Ground state of a quantum tree with four Dirichlet ends

The wires are AC, CD, CF, EH, GI, GO of length 1; AB, AO of length 2; DE, EG, HJ, DO, HO of length 4. On each, the Hamiltonian is −d²/dx². At an end marked O, ψ = 0. At the vertices A to J, ψ is continuous and its outgoing slopes add up to zero. Bound the lowest level λ₁.

Bounds are rounded outwards (lower ones down, upper ones up), and the tabulated energies are rounded up. Gaps come from the printed bounds.

The total length is 30, and cutting AB, CF, GI or HJ would isolate a part from O, so rearrangement onto an interval with one free end gives λ₁ ≥ π²/3600 ≥ 0.00274.

The torsion function w solves −w″ = 1. Its vertex values, named after the vertices, obey Σ(own − neighbour's)/ℓ = Σℓ/2, summed over a vertex's wires, of lengths ℓ:

4A − B − 2C = 5
−A + B = 2
−2A + 6C − 2D − 2F = 3
−4C + 6D − E = 18
−D + 6E − G − 4H = 18
−2C + 2F = 1
−E + 9G − 4I = 12
−4E + 6H − J = 18
−2G + 2I = 1
−H + J = 8

So (A, B, C, D, E, F, G, H, I, J) = (1834, 2106, 2275, 2444, 3116, 2343, 1004, 3200, 1072, 4288)/136.

wire | ℓ | w, with x from the first end | maximum | ∫w | ∫w²
AB | 2 | 917/68 + 2x − x²/2 | 15.49 at B | 29.64 | 440
AC | 1 | 917/68 + 509x/136 − x²/2 | 16.73 at C | 15.19 | 232
CD | 1 | 2275/136 + 237x/136 − x²/2 | 611/34 at D | 17.43 | 304
CF | 1 | 2275/136 + x − x²/2 | 17.23 at F | 17.06 | 291
DE | 4 | 611/34 + 55x/17 − x²/2 | 23.20 at x = 55/17 | 87.10 | 1906
EG | 4 | 779/34 − 32x/17 − x²/2 | 779/34 at E | 65.92 | 1168
EH | 1 | 779/34 + 19x/17 − x²/2 | 400/17 at H | 23.30 | 543
GI | 1 | 251/34 + x − x²/2 | 134/17 at I | 7.72 | 60
HJ | 4 | 400/17 + 4x − x²/2 | 536/17 at J | 115.45 | 3355
AO | 2 | 917/68 − 781x/136 − x²/2 | 13.49 at A | 14.15 | 130
DO | 4 | 611/34 − 339x/136 − x²/2 | 611/34 at D | 41.27 | 535
GO | 1 | 251/34 − 117x/17 − x²/2 | 251/34 at G | 3.77 | 19
HO | 4 | 400/17 − 66x/17 − x²/2 | 400/17 at H | 52.39 | 872

For a positive function, the least value of −w″/w is a lower bound (Barta), so λ₁ ≥ 1/max w ≥ 0.03171. As a trial state, w gives λ₁ ≤ ∫w/∫w² ≈ 490.4/9855, at most 0.04977.

Grounding one more vertex (ψ = 0 there) gives a lowest level of at most λ₂. The new torsion function peaks at 1374/47 for A, 30.45 for B, 27.86 for C, 26 for D, 66/5 for E, 146/5 for F, 1078/37 for G, 12.92 for H, 30.34 for I and 17.44 for J. With H grounded it has A = 1741/164, B = 2069/164, C = 4075/328, D = 1003/82, E = 467/82, F = 4239/328, G = 323/82, I = 182/41, J = 8 and peaks at F, so Barta gives λ₂ ≥ 0.0773.

The energy of w is 490.4/9855 ≈ 0.04976, and its variance is 30/9855 − 0.04976² ≈ 0.000568. Temple's bound is 0.04976 − 0.000568/(0.0773 − 0.04976), so λ₁ ≥ 0.02913, no better than Barta's 0.03171. Each further step solves −v″ = w and replaces w by v. The table gives its energy and variance, and Temple's bound both with λ₂ ≥ 0.0773 and with λ₂ ≥ 0.105, which an exact count of levels proves.

step | upper | variance | lower, with 0.0773 | with 0.105 | smaller gap/upper | time so far
1 | 0.04977 | 0.000568 | 0.02913 | 0.03948 | 21% | <1 ms
2 | 0.04745 | 2.85×10⁻⁵ | 0.04649 | 0.04695 | 1.1% | 2 ms
3 | 0.0470844 | 5.16×10⁻⁶ | 0.046913 | 0.046995 | 0.19% | 4 ms
4 | 0.047015 | 1.0×10⁻⁶ | 0.046981 | 0.046997 | 0.038% | 7 ms